Bounds on the magnetization curve of the spin-1/2 Heisenberg antiferromagnet on a modulated square lattice, J = (1, 1/2, 3/4)

Spins 1/2 sit on an infinite square lattice with a periodic pattern of couplings. Its 2D cell has five sites (A1, A2, B, C1, C2), and B(1,0) is B shifted by (1,0) cells. Each cell's ten bonds form three symmetry classes:
class 1, J₁ = 1: A1–B, A1–B(1,0), A2–B, A2–B(−1,0) (making one-dimensional strands)
class 2, J₂ = 1/2: A1–C1, A1–C1(1,0), A2–C2(0,−1), A2–C2(−1,−1) (making chains)
class 3, J₃ = 3/4: C1–C2, C1–C2(−1,0) (making chains)
H = Σ J Sᵢ·Sⱼ − h Σ Sᶻᵢ counts each bond once, with ħ = 1. Bound the ground-state energy per site e at every h ≥ 0, and the field h* at which all spins become polarized.

Decimal bounds and ranges are rounded outwards (lower ends down, upper ends up). Gaps come from the rounded bounds.

Let c₁, c₂, c₃ be the mean of ⟨S·S⟩ over each class, and m that of ⟨Sᶻ⟩, which by site letter is m = (2/5)m(A) + (1/5)m(B) + (2/5)m(C). Then e = (4/5)c₁ + (2/5)c₂ + (3/10)c₃ − hm. A piece with total spin T has Tᶻ ≤ T, so any rising line under its levels, plotted against T, is an operator inequality in Tᶻ. Averaged over the piece's symmetry copies, it holds for these means in any state. S₁, S₂, … are a piece's spins as listed, and a sum of spins shares its letter with its quantum number.

The bond A1–B has levels −3/4, 1/4 at T = 0, 1, so c₁ ≥ max[−3/4, m(A) + m(B) − 3/4].
The bond A1–C1 likewise gives c₂ ≥ max[−3/4, m(A) + m(C) − 3/4].
The bond C1–C2 likewise gives c₃ ≥ max[−3/4, 2m(C) − 3/4].
(a) On the four-arm star {B, A1, A2, A1(−1,0), A2(1,0)}, K = S₂+S₃+S₄+S₅ and T = S₁+K give S₁·K = (1/2)T(T+1) − (1/2)K(K+1) − 3/8. Its lowest level for each T is −1, −3/2, 1 at T = 1/2, 3/2, 5/2, and Tᶻ averages to 4m(A) + m(B). So
  4c₁ ≥ max[−3/2, 10m(A) + (5/2)m(B) − 21/4].
(b) The four-arm star {C1, A1, C2, A1(−1,0), C2(−1,0)} has the levels of (a), and Tᶻ averages to 2m(A) + 3m(C). So
  2c₂ + 2c₃ ≥ max[−3/2, 5m(A) + (15/2)m(C) − 21/4].
(c) On the square {A1, A2(1,0), B, B(1,0)} (opposite corners first), K = S₁+S₂, L = S₃+S₄ and T = K+L give K·L = (1/2)T(T+1) − (1/2)L(L+1) − (1/2)K(K+1). Its lowest level for each T is −2, −1, 1 at T = 0, 1, 2, and Tᶻ averages to 2m(A) + 2m(B). So
  4c₁ ≥ max[−2, 2m(A) + 2m(B) − 2, 4m(A) + 4m(B) − 3].

Minimizing e under these, with c₁ ≤ 1/4, c₂ ≤ 1/4, c₃ ≤ 1/4, |m(A)| ≤ 1/2, |m(B)| ≤ 1/2 and |m(C)| ≤ 1/2, gives a broken line:
h | optimal c₁, c₂, c₃ | optimal m(A), m(B), m(C) | e ≥
0 to 1/4 | −3/8, −3/4, 0 | −3/8, 1/2, 3/8 | −3/5 − (1/10)h
1/4 to 1 | −3/8, −2/3, −1/12 | −1/4, 1/2, 1/3 | −71/120 − (2/15)h
1 to 89/44 | −3/8, −2/9, −19/36 | 5/12, −1/6, 1/9 | −197/360 − (8/45)h
89/44 to 5/2 | −1/4, −7/30, −31/60 | 2/5, 1/10, 7/60 | −269/600 − (17/75)h
5/2 to 11/3 | −1/4, 3/20, 1/4 | 2/5, 1/10, 1/2 | −13/200 − (19/50)h
above 11/3 | 1/4, 1/4, 1/4 | 1/2, 1/2, 1/2 | 3/8 − (1/2)h
As e is concave in h, and its slope is at least −1/2, only the corners need proof, each by a positive combination of the inequalities. For example:
  h = 0: e = (1/10)c₂ + (4/5)c₁ + (3/10)(c₂ + c₃) ≥ −3/40 − 3/10 − 9/40 = −3/5
  h = 89/44: e = (37/110)(c₂ − m(A) − m(C)) + (13/55)(c₃ − 2m(C)) + (1/220)(8c₁ − 20m(A) − 5m(B)) + (7/110)(c₂ + c₃) + (21/55)(2c₁ − m(A) − m(B)) ≥ −111/440 − 39/220 − 21/440 − 21/440 − 21/55 = −399/440
  h = 11/3: e = (7/15)(−m(C)) + (28/45)(c₁ − m(A) − m(B)) + (2/5)(c₂ − m(A) − m(C)) + (3/10)(c₃ − 2m(C)) + (1/45)(8c₁ − 20m(A) − 5m(B)) ≥ −7/30 − 7/15 − 3/10 − 9/40 − 7/30 = −35/24

Trial states give upper bounds. In the cone state the spins have azimuth 0° at A1, 0° at A2, 180° at B, 180° at C1, 0° at C2, advancing by 0° and 180° per cell along the axes, and one polar angle θ. So e ≤ −(3/8) sin²θ + (3/8) cos²θ − (1/2)h cos θ, which is least at cos θ = (1/3)h, up to 1.
State 1 has all spins up: c₁ = 1/4, c₂ = 1/4, c₃ = 1/4 and m = 1/2, so e ≤ 3/8 − (1/2)h.

The pieces are added one at a time below. Gaps are relative to 0.375, the size of the trial energy at h = 0. The last column is what the inequalities allow once e is at most the trial energy, before that is rounded.
h | e ≥ from bonds | with (a) | with (b) | with (c) | e ≤ | gap | m over its saturated value
0 | −1.125 | −0.825 | −0.600 | −0.600 | −0.375 (cone) | 60% | ≤ 0.52
1 | −1.125 | −0.900 | −0.750 | −0.725 | −0.458 (cone) | 71% | ≤ 0.75
2 | −1.125 | −0.975 | −0.950 | −0.903 | −0.708 (cone) | 52% | 0.10 to 0.90
3 | −1.325 | −1.225 | −1.225 | −1.205 | −1.125 (state 1) | 21% | 0.44 to 1.00

Above h = 11/3 the lower bound equals the polarized state's energy, so h* ≤ 11/3. The cone is lower than that state up to h = 3. Small tilts εu, with u = −5, −5, 8, 2, −2 on A1, A2, B, C1, C2 and reversed with each step along the second axis, do better. As Σ(uᵢ − uⱼ)² is 676, 196 and 32 by class, they change a cell's energy by ε²/2 times hΣSᵢuᵢ² − ΣJSᵢSⱼ(uᵢ − uⱼ)² = 61h − 399/2, which is negative for h < 399/122. So 3.270 ≤ h* ≤ 3.667.